Ground state of 19 particles with the Coulomb repulsion 1/r on a spherical cap

19 identical classical particles lie on the part z ≥ −1/2 of the sphere ρ² + z² = 1 (ρ is the distance from the z axis). Each of the 171 pairs adds v = 1/r, with r the straight-line distance. Enclose the lowest energy E₀ over all configurations.

Bounds, including the cost of any other n, are rounded outwards (lower ones down, upper ones up). Gaps come from the printed bounds.

The tangent in r² at r = 1.45 gives v ≥ 1.0344 − 0.16401r² (rounded outwards). All points lie in a ball of squared radius 1, so Σ_pairs r² ≤ 361, and E₀ ≥ 117.6. A regular 19-gon at ρ = 1 has the distances 0.329, 0.649, 0.952, 1.228, 1.471, 1.674, 1.832, 1.939, 1.993. Unrounded, they give v = 3.038, 1.540, 1.051, 0.8141, 0.6796, 0.5973, 0.5460, 0.5158, 0.5017, so E₀ ≤ 176.4.

The best of 600 numerical descents (point group Cs), with its particles grouped by place on the meridian, and with distances and energies from the unrounded positions:
particles | ρ | z | azimuths φ (°) | nearest r | Σv within
4 | 0.54 to 0.56 | 0.83 to 0.84 | 67 157 246 337 | 0.76 to 0.77 | 6.9882
7 | 0.96 to 0.98 | 0.2 to 0.28 | 27 79 129 184 235 286 337 | 0.76 to 0.83 | 16.6482
8 | 0.866 | −0.5 | 0 45 90 135 178 223 268 313 | 0.64 to 0.66 | 25.9163
Pairs between rows add 24.7535 (1 with 2), 19.4256 (1 with 3), 43.2635 (2 with 3). The total, verified and rounded up, gives E₀ ≤ 136.996.

Let K(x, x′) = Σ_m K_m(s, s′) cos m(φ − φ′), s being the place on the meridian. If each K_m is a positive semidefinite form in a few functions of s, then Σ_ij K, with i = j included, is a sum of squares. Subtracting it and sharing the one-body terms among the pairs gives E₀ ≥ 171 min [v − 2K(x, x′) + W(x) + W(x′)] with W = −K(x, x)/18. With functions adapted to the trial configuration above, a semidefinite program picks K at sampled positions, and the minimum is then bounded rigorously on small cells that cover all positions. Its dual, the relaxed optimum, is a pair distribution that no configuration need have. The table gives its (uncertified) particle count and mean z in zones cut midway between the rows above. Gaps are relative to 19a|v′(a)| = 25.0, with a = 0.760 the median nearest distance.
functions for m = 0, 1, … | relaxed optimum | lower bound | gap | seconds
4 2 1 1 | 7.53 at 0.65, 0.58 at 0.43, 10.89 at −0.5 | 126.4 | 42% | 7.0
5 3 3 2 1 | 2 at 0.91, 7.76 at 0.43, 9.24 at −0.5 | 134.50 | 10% | 7.8
7 5 4 4 3 2 1 | 3.97 at 0.82, 6.93 at 0.26, 8.1 at −0.5 | 136.636 | 1.4% | 7.8
9 7 7 6 5 5 4 3 2 1 | 3.96 at 0.84, 7.29 at 0.24, 7.75 at −0.5 | 136.921 | 0.30% | 9.7
12 10 9 9 8 7 7 6 5 5 4 3 2 1 | 3.96 at 0.84, 7.28 at 0.24, 7.76 at −0.5 | 136.933 | 0.25% | 18

A harmonic costs nothing on a thin ring where its own sum vanishes. On the trial's largest row, the unrounded angles give Σ_ij cos m(φ − φ′) = 0.01, 2×10⁻⁵, 0.01, 0.01, 0.01, 4×10⁻⁵, 0.34, 63.01, 0.57, 0.001, 0.08, 0.05, 0.07 for m = 1 to 13. Of the best kernel's gap of 0.063 (with shares from unrounded values), 58% is the trial's Σ_ij K, led by m = 7 (17%), m = 0 (15%) and m = 8 (14%). Passing from sampled positions to whole cells loses 20%, and the rest is pairs above the minimum.

The number n of particles with z > cos(13π/24) ≈ −0.131 is 11 in the trial and 11.24 in the best kernel's relaxed optimum. Once n is fixed, pairs with two, one or no particles there can have separate minima. For n = 11 a new kernel gives 55 × 0.791294 + 88 × 0.80477 + 28 × 0.807717 ≥ 136.957. One more kernel is made for n = 0 to 10 together and one for n = 12 to 19 together (90 s in all), and each n takes the best bound from any kernel, the earlier ones included:
n | E, at least
0 to 8 | 137.594
9 | 137.388
10 | 137.164
11 | 136.957
12 | 137.112
13 | 137.467
14 to 19 | 137.773
Every ground state thus has n = 11, and any other n costs at least 0.11 more. In all, 136.957 ≤ E₀ ≤ 136.996, a gap of 0.16% against the tangent's 78%.